Counting the levels of SiF²²⁺ under −8 at R = 0.5

An electron in ℝ³ has H = −½Δ − 14/r_A − 9/r_B in atomic units, with A and B fixed 0.5 apart. How many states, not counting spin, lie below E = −8?

Intervals for energies are rounded outwards (lower ends down, upper ends up). The percentage comes from the printed numbers.

The united atom, of charge 23, has n < 23/4 there, or 1 + 4 + 9 + 16 + 25 = 55 states. The classical phase space holds 61.3. None of this is a proof.

With ξ = (r_A+r_B)/0.5, η = (r_B−r_A)/0.5 and axial angular momentum ±m, 2r_Ar_B(H + 8) splits into
X = −∂(ξ²−1)∂ + m²/(ξ²−1) + (ξ²−1) − 11.5ξ and Y = −∂(1−η²)∂ + m²/(1−η²) + (1−η²) − 2.5η.
Its positive prefactor keeps the number of negative directions, so each pair of eigenvalues with αᵢ + βⱼ < 0 is one level under −8, whose united-atom name has l = j+m and n = i+l+1. On Laguerre and Legendre series X and Y are diagonal plus squares. Dropping all squares gives αᵢ ≥ 2(2i+m+1) − m²/4 − 38.8125 and βⱼ ≥ l(l+1) − 2.5. Keeping the squares among the first N and L coefficients raises these floors, and setting the other coefficients to zero gives ceilings. That brackets the number of levels at each m:
N | L | m=0 | m=1 | m=2 | m=3 | m=4 | m≥5 | states | time
0 | 0 | 0–44 | 0–31 | 0–22 | 0–12 | 0–6 | 0–2 | 0–190 | 1 ms
2 | 3 | 6–40 | 5–29 | 4–17 | 3–10 | 1–2 | 0 | 32–156 | 10 ms
3 | 5 | 12–37 | 9–25 | 6–14 | 3–7 | 1 | 0 | 50–131 | 20 ms
4 | 7 | 14–33 | 10–21 | 6–11 | 3–5 | 1 | 0 | 54–109 | 30 ms
5 | 9 | 16–30 | 10–18 | 6–9 | 3–4 | 1 | 0 | 56–94 | 30 ms
6 | 12 | 17–27 | 10–15 | 6–7 | 3 | 1 | 0 | 57–79 | 40 ms
8 | 16 | 17–20 | 10–11 | 6 | 3 | 1 | 0 | 57–62 | 50 ms
12 | 22 | 17 | 10 | 6 | 3 | 1 | 0 | 57 | 60 ms

Here are the eigenvalues, each certified to a unit in its last place, and the last β with which each α has a negative sum. All of them grow with m, so the first empty m ends the list.
m = 0: α = −28.43, −19.30, −12.68, −7.23, 0.13, 9.35, …; β = −0.28, 2.93, 6.62, 12.56, 20.53, 30.52, …. −28.43 pairs up to 20.53 (1sσ to 5gσ); −19.30 pairs up to 12.56 (2sσ to 5fσ); −12.68 pairs up to 12.56 (3sσ to 6fσ); −7.23 pairs up to 6.62 (4sσ to 6dσ); 0.13 pairs up to −0.28 (5sσ).
m = 1: α = −28.4, −19.1, −11.7, −4.5, 4.1, …; β = 2.5, 6.7, 12.6, 20.6, 30.5, …. −28.4 pairs up to 20.6 (2pπ to 5gπ); −19.1 pairs up to 12.6 (3pπ to 5fπ); −11.7 pairs up to 6.7 (4pπ, 5dπ); −4.5 pairs up to 2.5 (5pπ).
m = 2: α = −28.2, −18.7, −10.3, −1.9, …; β = 6.7, 12.7, 20.6, 30.6, …. −28.2 pairs up to 20.6 (3dδ to 5gδ); −18.7 pairs up to 12.7 (4dδ, 5fδ); −10.3 pairs up to 6.7 (5dδ).
m = 3: α = −28.0, −18.0, −8.8, …; β = 12.8, 20.7, 30.7, …. −28.0 pairs up to 20.7 (4fφ, 5gφ); −18.0 pairs up to 12.8 (5fφ).
m = 4: α = −27.6, −17.2, …; β = 20.9, 30.8, …. −27.6 pairs up to 20.9 (5gγ).
m = 5: α = −27.2, …; β = 30.9, …. No sum is negative.
That makes exactly 17 + 2×(10 + 6 + 3 + 1) = 57 states.

Compared with the united atom, 6fσ and 6dσ have sunk below −8. As 57 > 55, merging the nuclei, which does bound the ground state from below, fails for excited ones. The last level in is 5sσ, in [−8.052, −8.051], and the first out is 6fπ, in [−7.646, −7.645]. Phase space was 7.5% too high.

At R = 1, X's last terms become 4(ξ²−1) − 23ξ, and Y's 4(1−η²) − 5η.
m = 0: α = −31.8, −24.0, −16.9, −7.1, 5.2, …; β = −0.8, 5.3, 8.4, 14.3, 22.2, 32.1, …. −31.8 pairs up to 22.2 (1sσ to 5gσ); −24.0 pairs up to 22.2 (2sσ to 6gσ); −16.9 pairs up to 14.3 (3sσ to 6fσ); −7.1 pairs up to 5.3 (4sσ, 5pσ).
m = 1: α = −31.54, −22.45, −13.10, −1.76, …; β = 3.62, 8.78, 14.37, 22.23, 32.16, …. −31.54 pairs up to 22.23 (2pπ to 5gπ); −22.45 pairs up to 22.23 (3pπ to 6gπ); −13.10 pairs up to 8.78 (4pπ, 5dπ).
m = 2: α = −30.8, −20.4, −9.4, 3.3, …; β = 8.7, 14.7, 22.5, 32.3, …. −30.8 pairs up to 22.5 (3dδ to 5gδ); −20.4 pairs up to 14.7 (4dδ, 5fδ); −9.4 pairs up to 8.7 (5dδ).
m = 3: α = −29.7, −18.2, −5.7, …; β = 15.1, 22.9, 32.6, …. −29.7 pairs up to 22.9 (4fφ, 5gφ); −18.2 pairs up to 15.1 (5fφ).
m = 4: α = −28.4, −15.7, …; β = 23.4, 33.0, …. −28.4 pairs up to 23.4 (5gγ).
m = 5: α = −26.9, …; β = 33.5, …. No sum is negative.
That makes exactly 16 + 2×(10 + 6 + 3 + 1) = 56 states. From R = 0.5, the list gains 6gπ and 6gσ but loses 5pπ, 5sσ and 6dσ.

At R = 2, X's last terms become 16(ξ²−1) − 46ξ, and Y's 16(1−η²) − 10η.
m = 0: α = −45.38, −35.80, −21.50, −3.68, 17.02, …; β = −1.75, 12.48, 15.27, 21.60, 28.81, 38.57, 50.42, …. −45.38 pairs up to 38.57 (1sσ to 6hσ); −35.80 pairs up to 28.81 (2sσ to 6gσ); −21.50 pairs up to 15.27 (3sσ to 5dσ); −3.68 pairs up to −1.75 (4sσ).
m = 1: α = −42.6, −29.9, −13.5, 5.9, …; β = 6.5, 17.7, 21.5, 29.2, 38.8, 50.6, …. −42.6 pairs up to 38.8 (2pπ to 6hπ); −29.9 pairs up to 29.2 (3pπ to 6gπ); −13.5 pairs up to 6.5 (4pπ).
m = 2: α = −39.11, −23.90, −5.72, …; β = 14.90, 23.69, 30.01, 39.43, …. −39.11 pairs up to 30.01 (3dδ to 5gδ); −23.90 pairs up to 23.69 (4dδ, 5fδ).
m = 3: α = −35.1, −17.9, …; β = 23.5, 31.8, 40.5, …. −35.1 pairs up to 31.8 (4fφ, 5gφ).
m = 4: α = −30.8, …; β = 33.0, …. No sum is negative.
That makes exactly 15 + 2×(10 + 5 + 2) = 49 states. From R = 0.5, the list gains 6hπ, 6hσ, 6gπ and 6gσ but loses 5gγ, 5fφ, 5dδ, 5dπ, 5pπ, 5pσ, 5sσ, 6fσ and 6dσ.